Casimir bounds for Cu₇ as a triangulated polyhedron with 7 vertices

All 7 sites are Cu²⁺ (s = 1/2). H = Σ J Sᵢ·Sⱼ over 15 bonds (model values, cm⁻¹):
J = 100 on 1–3, 2–6, 3–4, 3–6, 5–6
J = 40 on 2–3, 3–7, 4–6, 6–7
J = −10 on 1–2, 1–7, 2–7, 4–5, 4–7, 5–7
Bound E₀, the lowest of its 128 energies, by splitting H into solvable pieces.

Bounds are rounded outwards (lower ones down, upper ones up). Gaps, the slack and its shares come from the printed numbers.

If H is a sum of pieces, E₀ is at least the sum of their lowest eigenvalues. S(A) sums the spins on the sites A, so S(A)² = Σ s(s+1) + 2Σ Sᵢ·Sⱼ. Two such spins of sizes a and b, coupled to c (written a ⊗ b → c), have S(A)·S(B) = [c(c+1) − a(a+1) − b(b+1)]/2. Images are under (1 5)(2 4)(3 6).

Minimizing each bond, E₀ ≥ −6×10×(1/2)×(1/2) − 5×100×(1/2)×(1/2 + 1) − 4×40×(1/2)×(1/2 + 1) = −510. That would need S₃·S(1,2,4,6,7) = −5×0.75 = −3.75, below its minimum −1.75.

A star is a site with some of its neighbours. A linear program shares the couplings among stars:
  40 S₃·S(1,2,4,6,7) ≥ −40×(1/2)×(5/2 + 1) = −70; likewise S₆·S(2,3,4,5,7)
  10 S₃·S(1,4,6) ≥ −10×(1/2)×(3/2 + 1) = −12.5; likewise S₆·S(2,3,5)
  50 S₃·S(1,4) ≥ −50×(1/2)×(1 + 1) = −50; likewise S₆·S(2,5)
  −10 S₁·S₂ ≥ −10×(1/2)×(1/2) = −2.5; likewise S₄·S₅
  −10 S₁·S₇ ≥ −10×(1/2)×(1/2) = −2.5; likewise S₅·S₇
  −10 S₂·S₇ ≥ −10×(1/2)×(1/2) = −2.5; likewise S₄·S₇
Pairs in several pieces get their full J: 50 + 40 + 10 = 100 on 1–3, 2–6; 2×40 + 2×10 = 100 on 3–6 (and pairs equivalent by symmetry). So E₀ ≥ −2×70 − 2×12.5 − 2×50 − 2×2.5 − 2×2.5 − 2×2.5 = −280. Triangles and tetrahedra such as S(1,2,3,7)² gain nothing. Bicliques such as S(3,7)·S(1,2,4,6) gain nothing.

S(A)², S(B)² and S(A)·S(B) commute, so mixed pieces are solvable too, bonded or not:
  30 S(3,6)·S(1,2,4,5,7) + 50 S(3,6)² + 0.5 S(1,2,4,5,7)² is least at 1 ⊗ 5/2 → 3/2: 30×(−3.5) + 50×2 + 0.5×8.75 = −0.625
  −4.5 S₁·S(2,4,6) + 0.75 S(2,4,6)² is least at 1/2 ⊗ 3/2 → 2: −4.5×0.75 + 0.75×3.75 = −0.5625 [2 images]
  −4.5 S₁·S(4,5,6) + 0.75 S(4,5,6)² is least at 1/2 ⊗ 3/2 → 2: −4.5×0.75 + 0.75×3.75 = −0.5625 [2 images]
  −21 S₁·S(4,6,7) + 3.5 S(4,6,7)² is least at 1/2 ⊗ 3/2 → 2: −21×0.75 + 3.5×3.75 = −2.625 [2 images]
  −8 S(1,5)·S(2,4) + 4 S(1,5)² − 2 S(2,4)² is least at 1 ⊗ 1 → 2: −8×1 + 4×2 − 2×2 = −4
  3 S₃·S(1,4,7) + 0.5 S(1,4,7)² is least at 1/2 ⊗ 3/2 → 1: 3×(−1.25) + 0.5×3.75 = −1.875 [2 images]
  −18 S₂·S(5,7) + 4.5 S(5,7)² is least at 1/2 ⊗ 1 → 3/2: −18×0.5 + 4.5×2 = 0 [2 images]
  65.5 S₃·S(1,4) + 27 S(1,4)² is least at 1/2 ⊗ 1 → 1/2: 65.5×(−1) + 27×2 = −11.5 [2 images]
  −S₂·S₇ ≥ −(1/2)×(1/2) = −0.25; likewise S₄·S₇
Pairs in several pieces get their full J: 1.5 + 1 − 4.5 − 8 = −10 on 1–2; 65.5 + 30 + 3 + 1.5 = 100 on 1–3, 2–6; 54 + 2×1 − 2×4.5 − 8 − 18 − 21 = 0 on 1–4; 8 + 1 − 2×4.5 = 0 on 1–5; 30 − 2×4.5 − 21 = 0 on 1–6; 9 + 2×1 − 21 = −10 on 1–7; 30 + 7 + 2×1.5 = 40 on 2–3; 2×1.5 + 1 − 4 = 0 on 2–4; 7 + 2×1 − 1 − 18 = −10 on 2–7; 30 + 7 + 3 = 40 on 3–7 (and pairs equivalent by symmetry). Subtract the squares' s(s+1) terms, 265.5×0.75 = 199.125. So E₀ ≥ −0.625 − 2×0.5625 − 2×0.5625 − 2×2.625 − 4 − 2×1.875 − 2×11.5 − 2×0.25 − 199.125 = −238.5.

Any state's mean energy bounds E₀ from above. A collinear state with 3, 6 down frustrates 3–6 and gives −4×25 − 4×10 − 6×2.5 + 25 = −130. In a coupled state Sᵢ acts as gᵢS(A) (projection theorem), with g = 1 at first. Joining A to B adds the energy K times the product S(A)·S(B), where K = Σ J gᵢgⱼ over the bonds between them:
  Align S(1,4) to 1: g = 1/2.
  Align S(2,5) to 1: g = 1/2.
  S(1,4) with S₃, 1 ⊗ 1/2 → 1/2: product (0.75 − 2 − 0.75)/2 = −1, K = 2×100×(1/2) = 100, energy −100; g scales by (2 − 1)/0.75 = 4/3 and −1/3.
  S(2,5) with S₆, 1 ⊗ 1/2 → 1/2: product (0.75 − 2 − 0.75)/2 = −1, K = 2×100×(1/2) = 100, energy −100; g scales by (2 − 1)/0.75 = 4/3 and −1/3.
  S(1,3,4) with S₇, 1/2 ⊗ 1/2 → 1: product (2 − 0.75 − 0.75)/2 = 0.25, K = −2×10×(2/3) + 40×(−1/3) = −80/3, energy −20/3; g scales by 1/2 and 1/2.
  S(1,3,4,7) with S(2,5,6), 1 ⊗ 1/2 → 3/2: product (3.75 − 2 − 0.75)/2 = 0.5, K = −2×10×(1/3)×(2/3) + 40×(−1/6)×(2/3) + 100×(−1/3)×(−1/6) + 40×(−1/3)×(1/3) − 2×10×(1/2)×(2/3) + 40×(−1/3)×(1/2) = −190/9, energy −95/9.
So E₀ ≤ −2×100 − 20/3 − 95/9 = −1955/9, with S = 3/2.

method | certified E₀ | relative gap to −226.28
15 bonds | ≥ −510.00 | 125%
+ 139 stars | ≥ −280.00 | 24%
+ 17 triangles and tetrahedra | ≥ −280.00 | 24%
+ 41 bicliques | ≥ −280.00 | 24%
16 pieces as above | ≥ −238.50 | 5.4%
best mixed pieces found (<0.1 s) | ≥ −237.86 | 5.1%
SDP, ⟨O†O⟩ ≥ 0 for O linear in the spins (12 moments, <0.1 s) | ≥ −391.59 | 73%
SDP, O quadratic (69 moments, <0.1 s) | ≥ −226.53 | 0.11%
collinear | ≤ −130.00 | 43%
coupled | ≤ −217.22 | 4.0%
diagonalization (blocks ≤ 14, <0.1 s) | −226.29 to −226.28 | 0

Uncertified ⟨Sᵢ·Sⱼ⟩, averaged over images, in the ground state (coupled state in brackets): 0.136 (0.111) on 1–2, −0.518 (−0.500) on 1–3, 0.200 (0.167) on 1–7, −0.121 (−0.056) on 2–3, −0.442 (−0.500) on 2–6, 0.224 (0.167) on 2–7, 0.028 (0.028) on 3–6, −0.204 (−0.083) on 3–7. The last split's slack, −226.28 + 238.5 = 12.22, divides among its pieces by how far their means in that state (from unrounded correlations) exceed their minima:
piece | mean | minimum | share with images
65.5 S₃·S(1,4) + 27 S(1,4)² | −9.15 | −11.5 | 38%
30 S(3,6)·S(1,2,4,5,7) + 50 S(3,6)² + 0.5 S(1,2,4,5,7)² | 2.05 | −0.625 | 22%
−21 S₁·S(4,6,7) + 3.5 S(4,6,7)² | −1.3 | −2.625 | 22%
−8 S(1,5)·S(2,4) + 4 S(1,5)² − 2 S(2,4)² | −3.14 | −4 | 7%
−4.5 S₁·S(4,5,6) + 0.75 S(4,5,6)² | −0.35 | −0.5625 | 3%
3 S₃·S(1,4,7) + 0.5 S(1,4,7)² | −1.70 | −1.875 | 3%
−4.5 S₁·S(2,4,6) + 0.75 S(2,4,6)² | −0.42 | −0.5625 | 2%
−18 S₂·S(5,7) + 4.5 S(5,7)² | 0.11 | 0 | 2%
−S₂·S₇ | −0.224 | −0.25 | <0.5%
Rounding makes the shares total 99%.

Diagonalization finds S = 3/2 for the ground state. It puts other total spins, led by 1/2, above −196.75, so at least 29.53 cm⁻¹ higher.